The mixture A₅B₂ in a one-dimensional trap, with Gaussian forces

Five bosons A of mass 1 and two bosons B of mass 1 move in ℝ, each with p²/2m + ½mx² (ħ = ω = 1). A pair at distance r has V = 0.5 exp(−r²/4) for AA, V = exp(−r²/4) for AB and V = exp(−r²/4) for BB. E is the ground-state energy.

Bounds, including those on the pairs' levels, are rounded outwards (lower ones down, upper ones up). The gap and its percentage come from the printed numbers.

The total mass is 5 + 2 = 7. Post's identity makes H − 1/2 a sum of pair terms ½wp² + ½kr² + V, with k = mm′/7 and w = (m + m′)²/(7mm′). Bazley's projection certifies their levels.
pair | number | k | w | √(wk) | first order | level ≥
AA | 10 | 1/7 | 4/7 | 0.2857 | 0.1429 + 0.4082 | 0.5274
AB | 10 | 1/7 | 4/7 | 0.2857 | 0.1429 + 0.8165 | 0.8223
BB | 1 | 1/7 | 4/7 | 0.2857 | 0.1429 + 0.8165 | 0.8223
So E ≥ 0.5 + 10 × 0.5274 + 10 × 0.8223 + 0.8223 = 14.8193.

The internal kinetic energy of A₅ and B₂ can be reshared, since any normalized mix of pᵢ − P/N, pⱼ − P′/N′ and two species' relative momentum is conjugate to r, with P and P′ their total momenta. A share s from N bosons of total mass M gives like pairs w = 4s/M, and n unlike pairs √w = Σ√(s(N − 1)²/Mn) + √((M + M′)²/7MM′n). A gives 0.6 (was 5/7) to AA and 0.4 (was 2/7) to AB; B gives 0.7 (was 5/7) to AB and 0.3 (was 2/7) to BB (0.14 s to optimize).
pair | w, rounded down | √(wk) | first order | level ≥
AA | 0.6 × 4/5 ≥ 0.48000 | 0.26186 | 0.1309 + 0.4141 | 0.5206
AB | [√(0.4 × 8/25) + √(0.7 × 1/20) + √(7/100)]² ≥ 0.65517 | 0.3059 | 0.1530 + 0.8070 | 0.8296
BB | 0.3 × 2 ≥ 0.60000 | 0.2928 | 0.1464 + 0.8132 | 0.8249
Now E ≥ 0.5 + 10 × 0.5206 + 10 × 0.8296 + 0.8249 = 14.8269.

From above take exp(−½Σar²), with a = 0.09 for AA, 0.039 for AB and 0.06 for BB. A pair has ⟨r²⟩ = (1/2)R and ⟨exp(−r²/4)⟩ = (1 + R/4)^(−1/2), where R is its resistance in a network of conductances a. Modes within A have stiffness 5 × 0.09 + 2 × 0.039 = 0.528 and within B have stiffness 5 × 0.039 + 2 × 0.06 = 0.315. Energies are rounded up.
pair | R | (1/4)a(1/m + 1/m′) | (1/4)kR | ⟨V⟩ | all such pairs
AA | 2/0.528 ≈ 3.788 | 0.0450 | 0.1353 | 0.3584 | 5.3870
AB | (4/5)/0.528 + (1/2)/0.315 + 1/0.3900 ≈ 5.667 | 0.0195 | 0.2024 | 0.6433 | 8.6520
BB | 2/0.315 ≈ 6.349 | 0.0300 | 0.2268 | 0.6217 | 0.8785
With the centre of mass, E ≤ 15.4175.

So 14.8269 ≤ E ≤ 15.4175. The gap 0.5906 is 5.6% of the trial state's Σ|⟨V⟩| = 10.6, and resharing gained little. Gaussians of the unrounded widths overshoot the reshared levels by totals of 0.0478 for AA, 0.4501 for AB and 0.0472 for BB, leaving 0.0455 for the trial state's extra kinetic energy and rounding.

Changing only AB gives:
V for AB | A's share to AB | Post | reshared | upper
−exp(−r²/4) | 0.88 | −0.573 | −0.184 | 0.065
0.5 exp(−r²/4) | 0.28 | 11.870 | 11.870 | 12.005
2 exp(−r²/4) | 0.84 | 17.678 | 17.984 | 21.168